A ground-state bootstrap for the domain-wall-conserving Ising chain

Each site n ∈ ℤ has a spin ½, with Pauli matrices Xₙ, Yₙ, Zₙ, and

H = Σₙ [−Zₙ + XₙZₙ₊₁Xₙ₊₂ − 0.5 XₙXₙ₊₁ − Xₙ].

Without a trial state, bound ⟨Xₙ⟩ and the energy per site, e, in every translation-invariant ground state.

Bounds are rounded outwards (lower ones down, upper ones up). Widths and percentages come from the printed bounds.

A ground state is stationary and no local operator A can lower its energy, so ⟨[H, A]⟩ = 0 and ⟨A†[H, A]⟩ ≥ 0. Here

[H, Xₙ] = 2i(−Yₙ + Xₙ₋₁YₙXₙ₊₁),
[H, Yₙ] = 2i(Xₙ − Zₙ − 0.5Xₙ₋₁Zₙ − 0.5ZₙXₙ₊₁ + Xₙ₋₂Zₙ₋₁Zₙ − Xₙ₋₁XₙXₙ₊₁ + ZₙZₙ₊₁Xₙ₊₂),
[H, Zₙ] = 2i(Yₙ + 0.5Xₙ₋₁Yₙ + 0.5YₙXₙ₊₁ − Xₙ₋₂Zₙ₋₁Yₙ − YₙZₙ₊₁Xₙ₊₂).

A semidefinite program over locally translation-invariant density matrices on four spins gives only ⟨Xₙ⟩ ≥ −1. Each line adds one equation, or the real part of one inequality, rescaled and with its strings translated to the origin. It was picked for its gain and brevity, from up to 12 violated ones tried at that step. Its value at the previous optimum and the program's new bound follow.
- A = 2Y₁Y₂ + iY₁Z₂ + Z₁X₂: ⟨26X₁ + 29Z₁ − 2X₁Z₂ − 2Y₁Y₂ + 4X₁Z₃ − 4X₁X₂X₃ − 25X₁Z₂X₃ − 8X₁Z₂Z₄ + 8X₁Z₂X₃X₄ + 2X₁Z₂Z₃X₄⟩ ≥ 8 (was −22.00), and now ⟨Xₙ⟩ ≥ −0.600.
- A = 2X₁Y₂ + iX₁Z₂ + 2iY₁Y₂: ⟨13X₁ + 21Z₁ + 9X₁X₂ − 8Z₁X₂ − 8Z₁Z₂ + 2Z₁X₃ − 17X₁Z₂X₃ − 4Z₁X₂X₃ − 4Z₁Z₃X₄ + 8Z₁X₂Z₃X₄⟩ ≥ 12 (was 7.57), and now ⟨Xₙ⟩ ≥ −0.489.
- A = X₁Y₂X₃: ⟨2X₁ + X₁Z₂ + Z₁X₂ − 2X₁X₂X₃ + 2X₁Y₂Y₃ + 2X₁Z₂X₃ + 2Y₁Y₂X₃⟩ = 0 (was −2.08), and now ⟨Xₙ⟩ ≥ −0.407.
- A = Z₁Y₂ + iZ₁Z₂: ⟨3X₁ + Z₁ + 2X₁Z₂ + 2Z₁X₂ − X₁X₂X₃ − 7X₁Z₂X₃ + 2X₁Z₂X₃X₄⟩ ≥ 2 (was −1.02), and now ⟨Xₙ⟩ ≥ −0.360.

Starting afresh from e ≤ 1.501:
- A = X₁X₂ + iY₁X₂: ⟨X₁ + 4Z₁ + X₁X₂ − 2Z₁Z₂ + 2X₁X₃ − 4X₁Z₂X₃⟩ ≥ 2 (was −7.39), and now e ≤ 0.540.
- A = Y₁X₂ − 2Y₁Z₂ − iZ₁Z₂: ⟨22X₁ + 17Z₁ + 4X₁Z₂ + 2Y₁Y₂ + 10Z₁X₂ − 37X₁Z₂X₃ + 4X₁Z₂Z₃ − 4Z₁Z₂X₃ + 8X₁X₂Z₃X₄ + 2X₁Z₂Z₃X₄⟩ ≥ 8 (was −26.16), and now e ≤ 0.368.
- A = Z₂ − iX₁Y₂ + 2X₁Z₂: ⟨2X₁ + 6Z₁ + 10X₁X₂ − X₁X₃ + 2X₁X₂X₃ − 8X₁Z₂X₃ + 2X₁Z₃X₄ − 4X₁X₂Z₃X₄⟩ ≥ 5 (was −3.40), and now e ≤ 0.031.
No short condition was found that clearly improves ⟨Xₙ⟩ ≤ 1.

The state may be averaged over complex conjugation and over the Pauli strings that commute with H, which settles many equations. With the remaining ones that fit the window (for single strings A within it), and the inequalities of all A on k adjacent spins, the bounds are as follows. Widths are those of e, relative to the estimate |e| ≈ 1.5214 from the trial state below.

spins | k | equations | ⟨Xₙ⟩ | e | width / |e| | time
3 | 1 | 2 | −1 to 1 | −1.622 to 0.501 | 140% | 0.04 s
4 | 2 | 8 | 0.125 to 1 | −1.548 to −1.268 | 18% | 0.09 s
5 | 3 | 36 | 0.244 to 1 | −1.5423 to −1.497 | 3.0% | 2 s
6 | 3 | 152 | 0.302 to 1 | −1.542 to −1.498 | 2.9% | 25 s

A matrix-product state of bond dimension 32 has ⟨Xₙ⟩ = 0.5699 and proves e ≤ −1.5214. On five spins:

conditions | ⟨Xₙ⟩
equations only | −1 to 1
equations, k = 1 | −1 to 1
equations, k = 2 | 0.168 to 1
equations, k = 3 | 0.244 to 1
e ≤ −1.5214 only | 0.177 to 0.687
equations, k = 3, e ≤ −1.5214 | 0.253 to 0.683

The interval from commutators, of width 0.756, is 1.5 times wider than the one from the trial energy, of width 0.510. On five spins positivity alone gives e ≥ −1.5426, and commutators raise that to −1.5423, closing about 1% of its gap to −1.5214. Without a trial state, the best bounds are 0.302 ≤ ⟨Xₙ⟩ ≤ 1 and −1.542 ≤ e ≤ −1.498. They come from the first table's row for six spins. The programs' certificates are not printed.